When does the well (4 + r²)e^(−r) first bind in the s wave? Pointwise and averaged bounds

Take H = −∇² − g v(r) (ħ = 1, mass ½) in the continuum in three dimensions, with v(r) = (4 + r²)e^(−r). Bound states with ℓ = 0 appear at g = g₁, g₂, …. Write the radial function at zero energy as f/r, and bound g₁ by iterating from f₀ = 1 − e^(−r). Compare the start 1 − e^(−2r), and the case of v multiplied by e^(−r).

Bounds are rounded outwards (lower ones down, upper ones up), and Temple's parameter ρ is rounded down. Errors and gaps come from the printed numbers.

Let h = Gf be the bounded solution of −h″ = v f with h(0) = 0. G has a positive kernel and eigenvalues 1/gⱼ, so g₁ lies between the extremes of f/Gf for any positive f (Collatz–Wielandt). Put fₙ₊₁ = Gfₙ.

v f₀ = (4 + r²)e^(−r) − (4 + r²)e^(−2r)
f₁ = 69/8 − (10 + 4r + r²)e^(−r) + (11/8 + r/2 + r²/4)e^(−2r)
f₀/f₁ has its minimum 1/(69/8) = 8/69 ≈ 0.11594 at r = ∞, and has its maximum, from the slopes, 1/(15/4) = 4/15 ≈ 0.26667 at r = 0.
v f₁ = (69/2 + 69r²/8)e^(−r) − (40 + 16r + 14r² + 4r³ + r⁴)e^(−2r) + (11/2 + 2r + 19r²/8 + r³/2 + r⁴/4)e^(−3r)
f₂ = 122765/1944 − (345/4 + 69r/2 + 69r²/8)e^(−r) + (193/8 + 37r/2 + 35r²/4 + 2r³ + r⁴/4)e^(−2r) − (997/972 + 127r/162 + 35r²/72 + 7r³/54 + r⁴/36)e^(−3r)
f₁/f₂ has its minimum (69/8)/(122765/1944) = 16767/122765 ≈ 0.13658 at r = ∞, and has its maximum, from the slopes, (15/4)/(7871/324) = 1215/7871 ≈ 0.15436 at r = 0. Then f₃ and f₄ are found in the same way, but not written out.

G is symmetric, so aᵢ₊ⱼ = ∫₀^∞ v fᵢ fⱼ dr depends only on i + j, and each aₖ/aₖ₊₁ is a Rayleigh quotient above g₁.
a₀ = 4 + 2 − 4 − 1/2 + 4/3 + 2/27 = 157/54 ≈ 2.907407
a₁ = 822737/41472 ≈ 19.83837, a₀/a₁ = 120576/822737 ≈ 0.1465547
a₂ ≈ 139.14356, a₁/a₂ ≈ 0.1425749
a₃ ≈ 980.57891, a₂/a₃ ≈ 0.1418994
a₄ ≈ 6916.1421, a₃/a₄ ≈ 0.1417812

Temple's inequality needs a number ρ ≤ g₂. Here Tr G = ∫ r v dr = 10, so g₁ ≤ a₁/a₂ ≤ 0.1426 gives g₂ ≥ 1/(10 − 1/0.1426) ≥ 0.334. With ρ = 0.334, g₁ ≥ (ρaₖ₊₁ − aₖ)/(ρaₖ₊₂ − aₖ₊₁) if the numerator is positive, and k = 0 gives about 3.71861/26.6356. The row for fₙ gives the extremes of fₙ₋₁/fₙ, and then Temple's lower and Rayleigh's upper bound from the unrounded moments up to a₂ₙ, each pair with its relative gap.

iterate | least ratio | greatest | gap/g₁ | Temple | Rayleigh | gap/g₁
f₁ | 0.115 | 0.267 | 107% | 0.1396 | 0.14258 | 2.1%
f₂ | 0.1365 | 0.155 | 13% | 0.141694 | 0.141782 | 0.062%
f₃ | 0.14077 | 0.1438 | 2.1% | 0.1417537 | 0.14175654 | 0.0020%
f₄ | 0.14157 | 0.14209 | 0.37% | 0.141755660 | 0.141755748 | 0.000062%

A validated node count gives 0.1417557219 < g₁ < 0.1417557220, and g₂ ≈ 0.7938. Measured from the middle of that interval, the last step divided the least ratio's error by 5.3 and Rayleigh's by 31. Knowing g₂ ≥ 0.793 would raise Temple's bound at f₂ to 0.14175546, and cut its error from 0.044% to 0.00018%.

Starting instead from f₀ = 1 − e^(−2r):
v f₀ = (4 + r²)e^(−r) − (4 + r²)e^(−3r)
f₁ = 256/27 − (10 + 4r + r²)e^(−r) + (14/27 + 4r/27 + r²/9)e^(−3r)
f₀/f₁ has its minimum 1/(256/27) = 27/256 ≈ 0.10547 at r = ∞, and has its maximum, from the slopes, 2/(124/27) = 27/62 ≈ 0.43548 at r = 0.
v f₁ = (1024/27 + 256r²/27)e^(−r) − (40 + 16r + 14r² + 4r³ + r⁴)e^(−2r) + (56/27 + 16r/27 + 26r²/27 + 4r³/27 + r⁴/9)e^(−4r)
f₂ = 979669/13824 − (2560/27 + 1024r/27 + 256r²/27)e^(−r) + (193/8 + 37r/2 + 35r²/4 + 2r³ + r⁴/4)e^(−2r) − (2453/13824 + 17r/144 + 155r²/1728 + 5r³/216 + r⁴/144)e^(−4r)
f₁/f₂ has its minimum (256/27)/(979669/13824) = 131072/979669 ≈ 0.13379 at r = ∞, and has its maximum, from the slopes, (124/27)/(95837/3456) = 15872/95837 ≈ 0.16561 at r = 0.
a₀ = 4 + 2 − 8/3 − 4/27 + 4/5 + 2/125 = 13504/3375 ≈ 4.001185
a₁ = 1192943/46656 ≈ 25.56891, a₀/a₁ ≈ 0.1564864
a₂ ≈ 177.44125, a₁/a₂ ≈ 0.1440979
So a₁/a₂ gives g₁ ≤ 0.1441, an error of 1.7% instead of 0.58%, and f₁/f₂ lies between 0.1337 and 0.166, a gap of 23% instead of 13%.

For v multiplied by e^(−r), from f₀ = 1 − e^(−r):
v f₀ = (4 + r²)e^(−2r) − (4 + r²)e^(−3r)
f₁ = 185/216 − (11/8 + r/2 + r²/4)e^(−2r) + (14/27 + 4r/27 + r²/9)e^(−3r)
f₀/f₁ has an interior minimum just above 1.038 at r ≈ 0.85, and has its maximum, from the slopes, 1/(91/108) = 108/91 ≈ 1.1868 at r = 0.
v f₁ = (185/54 + 185r²/216)e^(−2r) − (11/2 + 2r + 19r²/8 + r³/2 + r⁴/4)e^(−4r) + (56/27 + 16r/27 + 26r²/27 + 4r³/27 + r⁴/9)e^(−5r)
f₂ = 138306529/172800000 − (2035/1728 + 185r/432 + 185r²/864)e^(−2r) + (985/2048 + 85r/256 + 59r²/256 + r³/16 + r⁴/64)e^(−4r) − (324/3125 + 5248r/84375 + 878r²/16875 + 44r³/3375 + r⁴/225)e^(−5r)
f₁/f₂ has an interior minimum just above 1.0595 at r ≈ 0.69, and has its maximum (185/216)/(138306529/172800000) ≈ 1.0701 at r = ∞.
a₀ = 2 + 1/4 − 8/3 − 4/27 + 1 + 1/32 = 403/864 ≈ 0.4664352
a₁ ≈ 0.4387045, a₀/a₁ = 17550000/16506611 ≈ 1.063210
a₂ ≈ 0.4128837, a₁/a₂ ≈ 1.062538
a₃ ≈ 0.3886070, a₂/a₃ ≈ 1.062471
a₄ ≈ 0.3657604, a₃/a₄ ≈ 1.062463
Tr G = 11/8 = 1.375 and g₁ ≤ a₁/a₂ ≤ 1.063 allow ρ = 2.3. Temple's quotient at f₂ is about 0.48091229/0.45264203, so the moments give 1.0624561 ≤ g₁ ≤ 1.0624632, while f₁/f₂ lies between 1.0595 and 1.0701. These gaps are 0.00067% and 1.0% of the node count's g₁ ≈ 1.06246.